Quantum Max Cut on a bipartite graph with 8 vertices and 14 edges

On 8 qubits, hᵢⱼ = (1 − SWAPᵢⱼ)/2 projects on a singlet. Bound the top eigenvalue λ of Σ hᵢⱼ over the 14 edges 1–2, 1–4, 1–8, 2–3, 2–7, 3–4, 3–6, 3–8, 4–5, 4–7, 5–6, 5–8, 6–7, 7–8.

Bounds are rounded outwards (lower ones down, upper ones up). Percentages come from the printed bounds, and the share of λ that the cut achieves is rounded down.

Any state's score bounds λ from below. A maximum cut, {1,3,5,7} | {2,4,6,8}, takes every edge, and scores 14/2 as a product state. Singlets on the matching 1–8, 2–7, 3–6, 4–5 leave 1/4 on the other edges, and score 4 + 10/4 = 6.5.

From above, a star of d edges has Σh ≤ (d+1)/2, so the positive parts of 2⟨h⟩ − 1 form a fractional matching. Its dual, yᵢ + yⱼ ≥ 1 with y = 1 on {1,3,5,7} (0 elsewhere), gives λ ≤ (14 + 4)/2 = 9.

Squares of Hermitian operators are nonnegative, and expand by h² = h and {hᵢⱼ, hᵢₖ} = (hᵢⱼ + hᵢₖ − hⱼₖ)/2. Images are under the 16 symmetries generated by (3 7), (4 8), (1 2)(3 4)(5 6)(7 8) and (1 6)(2 5)(3 4)(7 8).
  (2 − (h₁₂ + h₁₄ + h₁₈))² = 4 − 2(h₁₂ + h₁₄ + h₁₈) − 0.5(h₂₄ + h₂₈ + h₄₈), weight 5, 4 images
  (5 − 2(h₁₄ + h₃₄ + h₄₅ + h₄₇))² = 25 − 10(h₁₄ + h₃₄ + h₄₅ + h₄₇) − 2(h₁₃ + h₁₅ + h₁₇ + h₃₅ + h₃₇ + h₅₇), weight 1, 4 images
The weighted sum is ≥ 0, with constant 4×5×4 + 4×25 = 180. Dropping non-edges, each coefficient of −h should reach 20:
  1–2, 5–6: 2×5×2 = 20
  8 edges like 1–4: 5×2 + 10 = 20
  3–4, 3–8, 4–7, 7–8: 2×10 = 20
So λ ≤ 180/20 = 9.

Diagonalization certifies 8.88896 ≤ λ ≤ 8.88897. Measured from the lower end, the stars are 1.2% off and these squares 1.2%. At level k of a hierarchy, a semidefinite program finds the best sum of squares of degree-k polynomials in Paulis or swaps:
  Pauli level 1 (7 moments): λ ≤ 14.0001, 57% off
  swap level 1 (38 moments): λ ≤ 8.8913, 0.026% off
  Pauli level 2 (38 moments): λ ≤ 8.88907, 0.0012% off
  swap level 1 plus products of two edges (89 moments, 0.2 s): λ ≤ 8.88897, <0.001% off

Total spin 4 scores 0. For each lower total spin S, the top eigenvalue, and its bound from swap level 1 with ⟨hS²⟩ = S(S+1)⟨h⟩ imposed:
  S = 3, irrep [7,1], dimension 8 − 1 = 7: x/2 ≈ 3.618, where x² − 10x + 20 = 0; bound 3.619
  S = 2, irrep [6,2], dimension 28 − 8 = 20: 6.274; bound 6.300
  S = 1, irrep [5,3], dimension 56 − 28 = 28: 8.018; bound 8.046
  S = 0, irrep [4,4], dimension 70 − 56 = 14: x/2 ≈ 8.889, where x³ − 36x² + 400x − 1352 = 0; bound 8.892
Only S = 0 has a bound reaching λ.

By the printed squares alone, the cut achieves 7/9 ≥ 77.7% of λ.